The 3dπ level of OLi¹⁰⁺ at R = 2 bohr

An electron in ℝ³ has H = −½Δ − 8/r_A − 3/r_B in atomic units, with A and B fixed 2 apart. In ξ = (r_A+r_B)/2 and η = (r_B−r_A)/2, 3dπ has axial angular momentum m = 1, no node in ξ and one node in η. We enclose the 3dπ eigenvalue E.

Bounds are rounded outwards (lower ones down, upper ones up). Gaps and percentages come from the printed numbers, unless stated otherwise.

At R = 0 the level is the 3d state of charge 11, at −121/18. 2pπ and 3dπ never cross, so at large R they end at −8 (n = 2 on A) and −32/9 (n = 3 on A), 3dπ with parabolic numbers n₁ = 0, n₂ = 1.

With E = −(1/2)p², 2r_Ar_B(H−E) splits into
X = −∂(ξ²−1)∂ + 1/(ξ²−1) + p²(ξ²−1) − 22ξ on ξ > 1 and Y = −∂(1−η²)∂ + 1/(1−η²) + p²(1−η²) − 10η on |η| < 1.
Let α be X's lowest eigenvalue, and β Y's second. Both grow with p, and they cancel at the p of 3dπ. So any p and λ with α ≥ λ ≥ −β prove E ≥ −(1/2)p², and the reverse inequalities prove the reverse.

For a lower bound take p = 3.32 and λ = −13.9, and put ν = 22/2p = 275/83 and x = 6.64(ξ−1). Expand in Laguerre functions, f = √x e^(−x/2) Σ cₖLₖ⁽¹⁾(x), whose squared norms go as the binomials C(k+1,1). X is the diagonal 13.28(k+1) − ν(ν−1) − 22, plus D†D with D = x d/dx + x/2 − 192/83, minus 3.32/(x+13.28). D†D is a sum of squares that link neighbouring k. The last term is −1/4 plus more squares, since f²x/(x+13.28) is the minimum of (f−d)² + xd²/13.28 over a second series d with coefficients dₖ. Dropping the squares that reach k ≥ 2 can only lower X + 13.9. It leaves a diagonal tail ≥ 23.8 and this form, exact in the proof and rounded here:
−2.734c₀² + 21.09c₁² + (1.813c₀ + 2c₁)² + 0.25(c₀ − d₀)² + 0.5(c₁ − d₁)² + 0.03765(d₀ − d₁)².
Gaussian elimination, here and below on the exact form, gives the pivots 0.288 (d₀), 0.586 (c₀), 0.531 (d₁), 2.99 (c₁). Each negative one counts an eigenvalue under λ, and with no negative pivot, α ≥ −13.9.

On series Σ (2l+1)uₗPₗ⁽¹⁾(η) of associated Legendre functions, Y − 13.9 has the form Σ C(l+1,2)[(2l+1)(l²+l−23.9)uₗ² + 10(l+2)(uₗ−uₗ₊₁)² + 11.0224(l+2)(l+3)(uₗ−uₗ₊₂)²/(2l+3)]. Dropping the squares that reach l ≥ 8 leaves a tail ≥ 48.1 and this symmetric 7×7 band matrix:
l | diagonal | to l+1 | to l+2 | pivot
1 | −9.246 | −30 | −26.45 | −9.25
2 | −24.02 | −120 | −94.48 | 73.3
3 | 167.1 | −300 | −220.4 | 227
4 | 1064 | −600 | −420.9 | 421
5 | 3589 | −1050 | −712.2 | 1301
6 | 8092 | −1680 | – | 4644
7 | 15874 | – | – | 13836
With one negative pivot, β ≥ 13.9 and E ≥ −(1/2)(3.32)² ≥ −5.512.

For an upper bound keep every square, but set the coefficients with k ≥ 2 or l ≥ 8 to zero, which can only raise α and β. At p = 3.29, λ = −13.9 and ν = 1100/329, X + 13.9 gives
−3.025c₀² + 20.27c₁² + (1.843c₀ + 2c₁)² + 2(0.8435c₁)² + 0.25(c₀ − d₀)² + 0.5(c₁ − d₁)² + 0.03799(d₀ − d₁)² + 0.1140d₁²,
which is about −3.1 at (d₀, c₀, d₁, c₁) = (4, 6, 0, −1), so α < −13.9. Y − 13.9 gives Σ C(l+1,2)[(2l+1)(l²+l−23.9)uₗ² + 10(l+2)(uₗ−uₗ₊₁)² + 10.8241(l+2)(l+3)(uₗ−uₗ₊₂)²/(2l+3)]:
l | diagonal | to l+1 | to l+2 | pivot
1 | −9.722 | −30 | −25.98 | −9.72
2 | −25.72 | −120 | −92.78 | 66.9
3 | 162.7 | −300 | −216.5 | 208
4 | 1055 | −600 | −413.3 | 320
5 | 3572 | −1050 | −699.4 | 416
6 | 9176 | −1680 | – | −4092
7 | 19986 | – | – | 26342
With 2 negative pivots, β < 13.9 and E < −5.412.

Keeping N Laguerre and L Legendre terms, and tuning p, gives these bounds on E. The spreads are the distances between the two bounds on α, and on β, at the true p.
N | L | α spread | β spread | lower | upper | gap/(−E) | time
0 | 0 | – | – | −23.2 | none | – | 7 ms
2 | 3 | 0.03 | 5 | −7.77 | −5.11 | 49% | 8 ms
2 | 5 | 0.03 | 1 | −5.77 | −5.43 | 6.2% | 9 ms
2 | 7 | 0.03 | 0.01 | −5.463 | −5.450 | 0.24% | 6 ms
3 | 9 | 5×10⁻⁶ | 4×10⁻⁵ | −5.452524 | −5.452510 | 0.00026% | 8 ms
4 | 11 | 3×10⁻⁸ | 5×10⁻⁸ | −5.452511067 | −5.452511042 | 4.6×10⁻⁷% | 8 ms
The first row, with no squares, solves 4p + 11/p − 121/p² = 26.25. With long cuts but one whole group of squares omitted, the bound is −11.1 without p²(1−η²) (104% too low), −10.7 without 10(1−η) (96% too low), −6.13 without D†D (12% too low) and −5.464 without the differences of the dₖ (0.21% too low).

Uncertified, the eigenfunctions of X and Y for 3dπ have ⟨ξ⟩ = 1.398, ⟨ξ²⟩ = 2.029, ⟨η⟩ = 0.096 and ⟨η²⟩ = 0.252. So ⟨1/r_A⟩ = (1.398 + 0.096)/(2.029 − 0.252) = 0.841, ⟨1/r_B⟩ = (1.398 − 0.096)/(2.029 − 0.252) = 0.733. Their unrounded values give ⟨−½Δ⟩ = 3.47 and, by the virial theorem, dE/dR = 0.99.

Stretching OLi¹⁰⁺ in 3dπ, cuts that reach a gap of 0.01% before rounding give:
R | p | N | L | E
1 | 1.8 | 3 | 6 | [−6.6054, −6.6048]
2 | 3.3 | 3 | 8 | [−5.4528, −5.4525]
3 | 4.6 | 3 | 10 | [−4.7443, −4.7441]
5 | 7.3 | 3 | 12 | [−4.2209, −4.2206]
8 | 11 | 3 | 15 | [−3.9564, −3.9561]
15 | 21 | 2 | 21 | [−3.7632, −3.7629]